Borromean windows of AAABB and its parts, in Gaussian wells

Particles move in the three-dimensional continuum at zero total momentum, with H = Σkᵢpᵢ² + gΣxᵢⱼ v(rᵢⱼ), p = −i∇ and v(r) = −exp(−r²). Here k = ħ²/2m is 1/5 for A and 1 for B, and x is 0.27 for AA, 1 for AB and 0 for BB. Like particles are bosons. For AAA, AAB, ABB, AAAB, AABB and AAABB, numbered as written, bound the critical g above which H has negative spectrum. Which can be bound while none of their parts is?

Bounds are rounded outwards (lower ones down, upper ones up), which can only narrow a proved window. The table's ratios come from the printed bounds, and are also rounded outwards.

Counting nodes at zero energy shows that p² + gv first binds at g₀ ∈ [2.684, 2.6841]. So a pair binds at g₀(kᵢ + kⱼ)/x, which is in [3.976, 3.977] for AA and [3.220, 3.221] for AB.
If the kinetic energy T is at least Σaᵢⱼpᵢⱼ², with each pᵢⱼ conjugate to rᵢⱼ, then H ≥ 0 for g ≤ g₀ min(a/x). The naive shares (kᵢ + kⱼ)/(number of bodies − 1) drop each pair's overall motion, and Hall and Post's (kᵢ + kⱼ)(mᵢ + mⱼ)/Σm do not. Better still, take a simplex with squared edges Dᵢⱼ, put (Dⱼₗ − Dᵢₗ)/2Dᵢⱼ of each spectator's pₗ into pᵢⱼ, match T whenever pᵢ = −pⱼ and the rest vanish, and tune D until a is nearly proportional to x. Shares and their equations are exact rationals, used unrounded, and decimals of a/x are rounded down. In the other direction, a trial state has negative energy above g = ⟨T⟩/⟨−Σxv⟩.

AAA. For AA, the naive a/x = 20/27 gives 1.988, and Hall and Post's 0.9876 gives 2.650. A Gaussian with ⟨r²⟩ ≈ 3.00 has ⟨T⟩ ≤ 0.6001 and ⟨Σxv⟩ ≤ −0.1558, so its energy is negative from g = 3.852.

AAB. For AA and AB, the naive a/x = (20/27, 3/5) gives 1.610, and Hall and Post's (1.346, 0.6545) gives 1.756. Edges D₁₂ = 17 and D₁₃ = 25 give p₁₂ = (p₁ − p₂)/2 and p₁₃ = (p₁ − p₃)/2 + (4/25)p₂. Matching needs
a₁₂ + 0.2312 a₁₃ = 0.4
(1/4) a₁₂ + 1.4356 a₁₃ = 1.2
so T ≈ 0.2154 p₁₂² + 0.7984 (p₁₃² + p₂₃²). Now a/x ≥ (0.7978, 0.7983), and nothing binds up to 2.141. A Gaussian with ⟨r²⟩ ≈ (2.26, 3.17) has ⟨T⟩ ≤ 1.348 and ⟨Σxv⟩ ≤ −0.4319, so its energy is negative from g = 3.122.

ABB. For AB, the naive a/x = 3/5 gives 1.610, and Hall and Post's 36/35 gives 2.760. Edges D₁₂ = 35 and D₂₃ = 64 give p₁₂ = (p₁ − p₂)/2 + (29/70)p₃ and p₂₃ = (p₂ − p₃)/2. Matching needs
(1234/1225) a₁₂ + (1/4) a₂₃ = 6/5
(2048/1225) a₁₂ + a₂₃ = 2
so T = (1715/1444) (p₁₂² + p₁₃²) + (26/1805) p₂₃². Now a/x ≥ 1.187, and nothing binds up to 3.185. A Gaussian with ⟨r²⟩ ≈ (3.00, 5.50) has ⟨T⟩ ≤ 1.788 and ⟨Σxv⟩ ≤ −0.3848, so its energy is negative from g = 4.647.

AAAB. For AA and AB, the naive a/x = (0.4938, 2/5) gives 1.073, and Hall and Post's (25/27, 9/20) gives 1.207. Edges D₁₂ = 17 and D₁₄ = 24 give p₁₂ = (p₁ − p₂)/2 and p₁₄ = (p₁ − p₄)/2 + (7/48)(p₂ + p₃). Matching needs
(3/2) a₁₂ + 0.2509 a₁₄ ≈ 0.4
(1/2) a₁₂ + 1.8342 a₁₄ ≈ 1.2
so T ≈ 0.1648 (p₁₂² + p₁₃² + p₂₃²) + 0.6093 (p₁₄² + p₂₄² + p₃₄²). Now a/x ≥ (0.6102, 0.6093), and nothing binds up to 1.635. A Gaussian with ⟨r²⟩ ≈ (2.42, 3.26) has ⟨T⟩ ≤ 1.725 and ⟨Σxv⟩ ≤ −0.7233, so its energy is negative from g = 2.385.

AABB. For AA and AB, the naive a/x = (0.4938, 2/5) gives 1.073, and Hall and Post's (1.234, 3/5) gives 1.610. Edges D₁₂ = 46, D₁₃ = 87 and D₃₄ = 144 give p₁₂ = (p₁ − p₂)/2, p₁₃ = (p₁ − p₃)/2 + (41/174)p₂ + (19/58)p₄ and p₃₄ = (p₃ − p₄)/2. Matching needs
a₁₂ + 0.2796 a₁₃ ≈ 0.4
(1/4) a₁₂ + 1.5793 a₁₃ + (1/4) a₃₄ ≈ 1.2
2.7396 a₁₃ + a₃₄ ≈ 2
so T ≈ 0.1966 p₁₂² + 0.7277 (p₁₃² + p₁₄² + p₂₃² + p₂₄²) + 0.006473 p₃₄². Now a/x ≥ (0.7280, 0.7276), and nothing binds up to 1.952. A Gaussian with ⟨r²⟩ ≈ (1.82, 3.19, 5.22) has ⟨T⟩ ≤ 2.302 and ⟨Σxv⟩ ≤ −0.8058, so its energy is negative from g = 2.857.

AAABB. For AA and AB, the naive a/x = (10/27, 3/10) gives 0.805, and Hall and Post's (0.8714, 0.4235) gives 1.136. Edges D₁₂ = 46, D₁₄ = 80 and D₄₅ = 125 give p₁₂ = (p₁ − p₂)/2, p₁₄ = (p₁ − p₄)/2 + (17/80)(p₂ + p₃) + (9/32)p₅ and p₄₅ = (p₄ − p₅)/2. Matching needs
(3/2) a₁₂ + 0.3306 a₁₄ ≈ 0.4
(1/2) a₁₂ + 2.0726 a₁₄ + (1/4) a₄₅ ≈ 1.2
3.6621 a₁₄ + a₄₅ ≈ 2
so T ≈ 0.1474 (p₁₂² + p₁₃² + p₂₃²) + 0.5413 (p₁₄² + p₁₅² + p₂₄² + p₂₅² + p₃₄² + p₃₅²) + 0.01774 p₄₅². Now a/x ≥ (0.5457, 0.5412), and nothing binds up to 1.452. A Gaussian with ⟨r²⟩ ≈ (2.02, 3.28, 5.05) has ⟨T⟩ ≤ 2.729 and ⟨Σxv⟩ ≤ −1.278, so its energy is negative from g = 2.136.

Sums of correlated Gaussians (their number and time in brackets) give upper bounds. A cluster also has negative spectrum once any part of it does, which gives the better upper bound 3.221 for ABB (from AB). The last column is the critical g relative to the g at which one of the cluster's pairs first binds, so it is at most 1.
cluster | critical g ≥ | ≤, small basis | ≤, large basis | ratio
AAA | 2.650 | 3.160 (8, 0.2 s) | 3.157 (32, 2.4 s) | [0.666, 0.795]
AAB | 2.141 | 2.566 (8, 0.2 s) | 2.556 (32, 1.0 s) | [0.664, 0.794]
ABB | 3.185 | 3.231 (8, 0.1 s) | 3.223 (32, 0.8 s) | [0.988, 1.000]
AAAB | 1.635 | 2.072 (6, 0.2 s) | 2.063 (28, 4.0 s) | [0.507, 0.641]
AABB | 1.952 | 2.376 (10, 0.3 s) | 2.369 (48, 7.8 s) | [0.606, 0.736]
AAABB | 1.452 | 1.864 (6, 0.8 s) | 1.857 (28, 15 s) | [0.450, 0.577]
AAA is bound with no bound part for 3.157 < g ≤ 3.976. AAB is bound with no bound part for 2.556 < g ≤ 3.220. For ABB no window below the pair's 3.220 is proved. AAAB is bound with no bound part for 2.063 < g ≤ 2.141. AABB has negative spectrum before any pair does, but AAB is only excluded up to 2.141, so which of them binds first is undecided. AAABB has negative spectrum before any pair does, but AAAB is only excluded up to 1.635, so which of them binds first is undecided.